Heat-bath dynamics of the paths of a 3-state Markov chain

A doubly infinite sequence of the letters a, b, c is a stationary Markov chain, whose transition matrix is [[2,2,0], [2,1,1], [1,1,2]]/4. At rate 1 each site is redrawn given all the others. Bound the generator's gap Δ in equilibrium.

All bounds are rounded outwards (lower ones down, upper ones up). The percentage width comes from the printed bounds.

Minus the generator is H = Σhᵢ, with projectors hᵢ = 1 − (conditional average over site i). In each context, with a dot for that site, the odds of a:b:c are
1:1:0 in a·a
2:1:0 in a·b
4:2:1 in b·a
4:1:1 in b·b
0:1:2 in b·c
1:1:1 in c·a
2:1:2 in c·b
0:1:4 in c·c
Elsewhere its value is forced.
The moves connect all fillings of 2 or more sites, so only constants are invariant.

Path coupling gives Δ ≥ κ if a one-site difference between two copies always heals faster, by κ, than it spreads. The same update rule extends to forbidden configurations, so the copies may pass through those. The difference heals at rate 1, and spreads at the total variation by which it shifts a neighbour's law. When the site beyond is a, b, c, that is:
difference | left | right | worst total
a/b | 1/6, 5/42, 2/15 | 3/14, 1/6, 2/3 | 5/6
a/c | 1/2, 4/7, 7/15 | 1/3, 2/5, 4/5 | 48/35
b/c | 2/3, 2/3, 2/5 | 5/21, 4/15, 2/15 | 14/15
So κ = 1 − 48/35 = −13/35, which fails.

On 2 free sites (in parentheses) between fixed ones, the slowest blocks of H are
a(ab,bb,bc)c: [[1,−1,0], [−2,4,−2], [0,−1,1]]/3, eigenvalues 0, 1/3, 5/3
b(ab,bb,bc,cb,cc)c: [[10,−5,0,−5,0], [−20,45,−20,−5,0], [0,−10,30,0,−20], [−20,−5,0,49,−24], [0,0,−10,−6,16]]/30, characteristic polynomial x(x − 1)(x − 2)(45x² − 90x + 22), eigenvalues 0, (15 − √115)/15, 1, (15 + √115)/15, 2
c(ab,bb,bc,cb,cc)c: [[9,−3,0,−6,0], [−6,22,−10,−6,0], [0,−5,17,0,−12], [−6,−3,0,21,−12], [0,0,−3,−3,6]]/15, characteristic polynomial x(x − 1)(x − 2)(25x² − 50x + 17), eigenvalues 0, (5 − 2√2)/5, 1, (5 + 2√2)/5, 2

A short certificate, checked exactly, is M = {h₁,h₂} + ΣᵢΣ_P aᵢ(P) Pᵢ ≥ 0, where h = ΣP, with one projector P for each context:
context | a₁, a₂ | 1 − Σa
a·a, b·b | 0.7, 0.18 | 0.12
a·b | 0.8, 0.08 | 0.12
b·a | 0.73, 0.15 | 0.12
b·c, c·c | 0.05, 0.83 | 0.12
c·a | 0.5, 0.38 | 0.12
c·b | 0.43, 0.45 | 0.12
The anticommutators have total weight 1 at distance 1, as in H², and farther terms commute and have products ≥ 0. So the translates of M add up to at most H² − 0.12H, and Δ ≥ 0.12.

The transfer matrix on a, b, c is [[2,2,0], [2,1,1], [1,1,2]]/4. From (x − 1)(16x² − 4x − 1) = 0 its top eigenvalue is 1, with left vector (5, 4, 2) and right (1, 1, 1). So P(aa) = 5/22, P(ab) = 5/22, P(ba) = 2/11, P(bb) = 1/11, P(bc) = 1/11, P(ca) = 1/22, P(cb) = 1/22, P(cc) = 1/11.

Upper bounds. A test function Σₓe^(ikx)uₓ gives Δ ≤ f/S, its Dirichlet form over its variance, per site. Below, [w] is 1 where the string w occurs and 0 elsewhere. For u = [c] at k = 0, f sums probability × rate × |change|² over one direction of each move that contributes: b(c→a)a 1/44 × 4/7 × 1; b(c→a)b 1/44 × 2/3 × 1; b(c→b)a 1/44 × 2/7 × 1; b(c→b)b 1/44 × 1/6 × 1; b(c→b)c 1/22 × 1/3 × 1; c(c→a)a 1/44 × 1/3 × 1; c(c→a)b 1/44 × 2/5 × 1; c(c→b)a 1/44 × 1/3 × 1; c(c→b)b 1/44 × 1/5 × 1; c(c→b)c 1/22 × 1/5 × 1. S is the Fourier sum of the covariances at all distances. The best few distinct bounds from each length of string, with k the best multiple of π/2 or π/3 for each u:
u | mean | covariance at distance 0, 1, … | k | S | f | Δ ≤
[a] | 5/11 | 30/121, 5/242, 5/242 | 0 | 470/1331 | 1781/9240 | 0.546
[c] | 2/11 | 18/121, 7/121, 23/968 | 0 | 458/1331 | 169/1848 | 0.266
[a] − [c] | 3/11 | 68/121, 24/121, 41/484 | 0 | 1652/1331 | 157/420 | 0.302
[b] − [c] | 2/11 | 62/121, 3/242, 17/484 | 0 | 854/1331 | 701/1848 | 0.592
[bc] | 1/11 | 10/121, −1/121, −5/1936 | π/3 | 200/2519 | 193/3080 | 0.790
[cc] | 1/11 | 10/121, 9/242, 7/484 | 0 | 274/1331 | 53/660 | 0.391
[bcc] | 1/22 | 21/484, −1/484, −1/484 | 0 | 175/5324 | 7/264 | 121/150
[ccc] | 1/22 | 21/484, 5/242, 9/968 | 0 | 615/5324 | 83/1320 | 0.545
Optimizing u on 2, 3, 4, 5, 6 sites (5, 13, 34, 89, 233 parameters, 0.4 s) gives Δ ≤ 0.247, 0.2394, 0.2385, 0.2383, 0.2382 at k = 0.

Lower bounds. Let εₘ be the least nonzero level of m consecutive terms with the worst fixed boundary. Terms more than 1 apart commute, so their products are ≥ 0, and ‖h‖ ≤ 1. Squaring the block and adding its translates, as Knabe did, then gives Δ ≥ (mεₘ − 1)/(m − 1). Gosset and Mozgunov's weights j(m + 1 − j) on the terms give (28/27)(ε₆ − 3/28) at m = 6. More flexibly, a semidefinite program makes Σᵢⱼhᵢhⱼ/(m − |i − j|) − γΣhᵢ/m + Y⊗1 − 1⊗Y ≥ 0 on the block, where Y acts on the excited states of m − 1 terms, within each class of strings that they connect. Over all translates Y cancels and only distant products are missing, so H² ≥ γH and Δ ≥ γ.
m | largest matrix | εₘ ≥ | that boundary | Knabe | Gosset–Mozgunov | unknowns in Y | γ | seconds
2 | 8 | 0.2850 | b…c | none | none | 16 | 0.154 | 0.05
3 | 21 | 0.2604 | b…c | none | none | 155 | 0.212 | 0.1
4 | 55 | 0.2435 | b…c | none | 0.0517 | 1180 | 0.2299 | 1
5 | 144 | 0.2359 | b…c | 0.0448 | 0.101 | 8394 | 0.2354 | 103
6 | 377 | 0.2319 | b…c | 0.0782 | 0.129 | – | not run | 0.4

What mattered at m = 4. Each version of that inequality is limited by a worst block state (uncertified), whose products at distance 0, 1, … add up to about the best γ, in units of its energy. With Y = 0 it has 10, 27, 40, 23% of its energy on successive terms, whereas Y forces equal shares.
version | % of its energy in the leading contexts | products by distance | γ
Y = 0 | b·b: 25, b·c: 22, c·c: 20, c·b: 16, the rest: 17 | 1.000, −1.018, 0.015, 0.0003 | none
no products beyond distance 1 | c·b: 30, b·b: 17, c·a: 16, c·c: 16, the rest: 21 | 1.000, −0.824 | 0.175
full | c·b: 23, b·b: 19, c·a: 18, c·c: 13, the rest: 27 | 1.000, −0.797, 0.023, 0.004 | 0.2299

So 0.2354 ≤ Δ ≤ 0.2382, a width of 1.2% of the upper bound.